Completing the square for LiH₂⁴⁺ as a bent triatomic

Nuclei 1–3, of charges 3, 1, 1, are fixed in the xy plane with R₁₂ = 1, R₂₃ = 1 and an angle of 120° at 2, which the x axis bisects. An electron in ℝ³, at distances r₁, r₂, r₃ from them, has H = −½Δ − 3/r₁ − 1/r₂ − 1/r₃ in atomic units. We bound its ground energy E from below by an inequality that holds point by point.

Bounds are rounded outwards (lower ones down, upper ones up), and the proved floor on W also leaves a small margin. Gaps, and the percentages of them closed, come from the printed numbers.

For any real vector field F, ‖∇ψ + Fψ‖² ≥ 0 shows that E is at least the infimum of W = V + ½div F − ½|F|², V being H's potential. With unit vectors uᵢ pointing away from the nuclei, div uᵢ = 2/rᵢ. So F = 3u₁ + u₂ + u₃ cancels V exactly, but reaches |F| = 5 far away and proves only E ≥ −12.5.

The point group is Cs, and no two sites are equivalent. The distances are
site | to 1 | to 2 | to 3
1 | 0 | 1 | 1.73
2 | 1 | 0 | 1
3 | 1.73 | 1 | 0

Keep those cusps but let F = Σ fᵢuᵢ weaken with tᵢ = rᵢ/(rᵢ + 1). Then V + ½div F = Σ [(fᵢ − Zᵢ)/rᵢ + ½uᵢ·∇fᵢ], Zᵢ being the charges. Tuning the coefficients, and then searching among round ones nearby, gives
f₁ = 3 − 2.5t₁ − 1.5t₁² + 4t₁t₂ + t₁t₃,
f₂ = 1 − 2.5t₂ − 1.5t₂² + t₂t₁ + 2.5t₂t₃,
f₃ = 1 − 0.5t₃ − 2t₃² + 0.5t₃t₂.
Far away every t is 1, so Σ fᵢ = 4 + 0.5 + (−1) = 3.5 and W = −6.125. At some nearer points, in floating point, with W from the two rounded columns before it:
point | all tᵢ | all fᵢ | V + ½div F | ½F² | W
centroid | 0.47 0.25 0.47 | 2.19 0.69 0.39 | −3.856 | 1.587 | −5.443
midway 1–2 | 0.33 0.33 0.57 | 2.63 0.59 0.16 | −3.466 | 1.861 | −5.327
midway 2–3 | 0.57 0.33 0.33 | 2.04 0.47 0.67 | −3.442 | 1.792 | −5.234
midway 1–3 | 0.46 0.33 0.46 | 2.35 0.54 0.41 | −3.441 | 2.021 | −5.462
1 beyond 1, seen from the centroid | 0.50 0.66 0.73 | 3.07 0.23 −0.19 | −0.786 | 4.804 | −5.590
At a nucleus W stays finite, but can depend on the direction of approach: −6.09 ± 0.35 at 1, −5.68 ± 0.57 at 2 and −4.65 ± 1.06 at 3. The lowest value that a search finds is −6.478, at the distances 0.29, 1.1, 1.7 from the nuclei. Points prove nothing between them, so interval arithmetic covers space, up to symmetry, with about 30000 boxes, and proves W ≥ −6.49 in all of them and beyond. Hence E ≥ −6.49.

W is concave in the coefficients, so tuning them is a convex problem. The proved floors below come from unrounded coefficients, tuned with a penalty on their size and a margin far away to spare boxes; the last column is the optimum without those, on sample points and uncertified. If ten million boxes give no proof, the penalty is raised, and the table counts only the last try. Gaps are measured from the top of −6.134 ≤ E ≤ −6.102, which 13 Sturmian shells give in 2.8 s.
terms in fᵢ | coefficients | E ≥ | gap/(−E) | boxes | time | optimum
tᵢ | 3 | −9.2 | 51% | 2000 | 0.2 s | −9.14
up to tᵢ² | 6 | −7.12 | 17% | 10000 | 0.3 s | −7.06
up to tᵢ⁴ | 12 | −6.67 | 9.3% | 90000 | 0.8 s | −6.66
up to tᵢ², tᵢtⱼ | 12 | −6.45 | 5.7% | 40000 | 0.9 s | −6.42
up to tᵢ³, tᵢtⱼ | 15 | −6.31 | 3.4% | 50000 | 0.9 s | −6.30
up to tᵢ⁴, tᵢtⱼ, tᵢ²tⱼ, tᵢtⱼ² | 30 | −6.139 | 0.61% | 3000000 | 5.7 s | −6.137

From the optimum −7.06, two more powers of tᵢ close 42% of the gap, and the products tᵢtⱼ instead close 67%. Leaving out one product lowers the optimum −6.42 to −6.69 for t₁t₂ (1 apart), but widens the fourth row's optimal gap by under a fifth for t₁t₃ (1.73 apart) or t₂t₃ (1 apart).